Necessary and sufficient conditions for the Tietz potential to bind

In the continuum in three dimensions, H = −∇² − g v(r) (ħ = 1, mass ½), with v(r) = 1/(r(1 + r)²). For angular momenta ℓ = 0, 1, 2, 3, 4, 6 and 8, bound the coupling at which the first bound state appears.

Bounds and their coefficients are rounded outwards (lower bounds down, sufficient couplings up). The table of lower bounds and the errors come from the printed numbers.

With t = ln r and λ = ℓ + ½, a sector binds exactly when some w(t), which stands for √r times the radial function, has ∫(w′² + λ²w²) dt < g∫q w² dt, where q = r²v. Hölder's inequality and the sharp Sobolev inequality on the line then require g^p I(p) ≥ C(2λ)^(2p−1), with I(p) = ∫q^p dt and C = p^p Γ(p)²/((p − 1)^(p−1) Γ(2p)) (Glaser–Martin–Grosse–Thirring). p = 1 is Bargmann's condition.

I(1) = ∫ 1/(1 + r)² dr = 1, so g ≥ 2λ
I(5/4) = ∫ r^(1/4)/(1 + r)^(5/2) dr ≈ 0.618025, so g ≥ 3.7892λ^(6/5)
I(3/2) = ∫ √r/(1 + r)³ dr = π/8 ≈ 0.392699, so g ≥ 4.7622λ^(4/3)
I(2) = ∫ r/(1 + r)⁴ dr = 1/6 ≈ 0.166667, so g ≥ 5.6568λ^(3/2)
I(3) = ∫ r²/(1 + r)⁶ dr = 1/30 ≈ 0.0333333, so g ≥ 6λ^(5/3)
I(4) = ∫ r³/(1 + r)⁸ dr = 1/140 ≈ 0.00714286, so g ≥ 5.9023λ^(7/4)
I(6) = ∫ r⁵/(1 + r)¹² dr = 1/2772 ≈ 0.000360750, so g ≥ 5.5919λ^(11/6)
p → ∞ is Hardy's bound. q peaks at r ≈ 1.00, where dq/dr = −(r − 1)/(1 + r)³ vanishes, and q ≤ 0.25 gives g ≥ 4λ².

The resulting lower bounds on g are:
ℓ | p = 1 | 5/4 | 3/2 | 2 | 3 | 4 | 6 | ∞
0 | 1.00 | 1.64 | 1.88 | 1.9999 | 1.88 | 1.75 | 1.56 | 1.00
1 | 3.00 | 6.16 | 8.17 | 10.3 | 11.79 | 11.999 | 11.75 | 9.00
2 | 5.00 | 11.3 | 16.1 | 22.3 | 27.6 | 29.33 | 29.999 | 25.0
3 | 7.00 | 17.0 | 25.3 | 37.0 | 48.4 | 52.8 | 55.59 | 49.0
4 | 9.00 | 23.0 | 35.3 | 53.9 | 73.5 | 82.0 | 88.1 | 81.0
6 | 13.0 | 35.8 | 57.7 | 93.7 | 135 | 156 | 172.9 | 169
8 | 17.0 | 49.4 | 82.6 | 140 | 212 | 249 | 282 | 289

As v never rises, the s wave also needs √g ∫√v dr ≥ π/2 (Calogero–Cohn), and ∫√v dr = π ≈ 3.141593 gives g ≥ 0.24.

Any trial w gives a sufficient coupling, the left side's integral over the right's. Calogero's has a kink at r = R, and the Sobolev optimizers are smooth.
ℓ = 0: √min(r/R, R/r) with R = 1 gives 1/0.38629, or 2.59. sech(ln(r)/2) gives (4/3)/0.6666666666, or 2.000001.
ℓ = 1: min(r/R, R/r)^(3/2) with R = 1 gives 3/0.15888, or 18.9. sech³(ln(r)/2) gives (192/35)/0.457142857, or 12.00001.
ℓ = 2: min(r/R, R/r)^(5/2) with R = 1 gives 5/0.098138, or 51.0. sech⁵(ln(r)/2) gives (2560/231)/0.369408369, or 30.00001.
ℓ = 3: min(r/R, R/r)^(7/2) with R = 1 gives 7/0.070727, or 99.0. sech⁸(7 ln(r)/16) gives (229376/12155)/0.336689, or 56.049.
ℓ = 4: min(r/R, R/r)^(9/2) with R = 1 gives 9/0.055221, or 163.0. sech⁸(9 ln(r)/16) gives (294912/12155)/0.269432, or 90.051.
ℓ = 6: min(r/R, R/r)^(13/2) with R = 1.1 gives 13/0.038263, or 340. sech⁸(13 ln(r)/16) gives (32768/935)/0.191156, or 183.4.
ℓ = 8: min(r/R, R/r)^(17/2) with R = 1.1 gives 17/0.029295, or 581. sech⁸(17 ln(r)/16) gives (32768/715)/0.147626, or 310.5.

A validated node count gives the true thresholds, and relative errors are measured from the middle of its interval. The table has them for the better upper bound and for the best finite p above. Its last columns share out the latter's loss, unless that is negligible, between the two inequalities, in the true state (uncertified).
ℓ | between | upper bound's error | p | its error | Hölder's share | Sobolev's
0 | 1.9999999 and 2.0000001 | 0.000050% | 2 | 0.0050% | – | –
1 | 11.999999 and 12.000001 | 0.000083% | 4 | 0.0083% | – | –
2 | 29.999999 and 30.000001 | 0.000033% | 6 | 0.0033% | – | –
3 | 55.9999 and 56.0001 | 0.088% | 6 | 0.73% | 53% | 47%
4 | 89.9999 and 90.0001 | 0.057% | 6 | 2.1% | 53% | 47%
6 | 181.99 and 182.01 | 0.77% | 6 | 5.0% | 53% | 47%
8 | 305.99 and 306.01 | 1.5% | 6 | 7.8% | 53% | 47%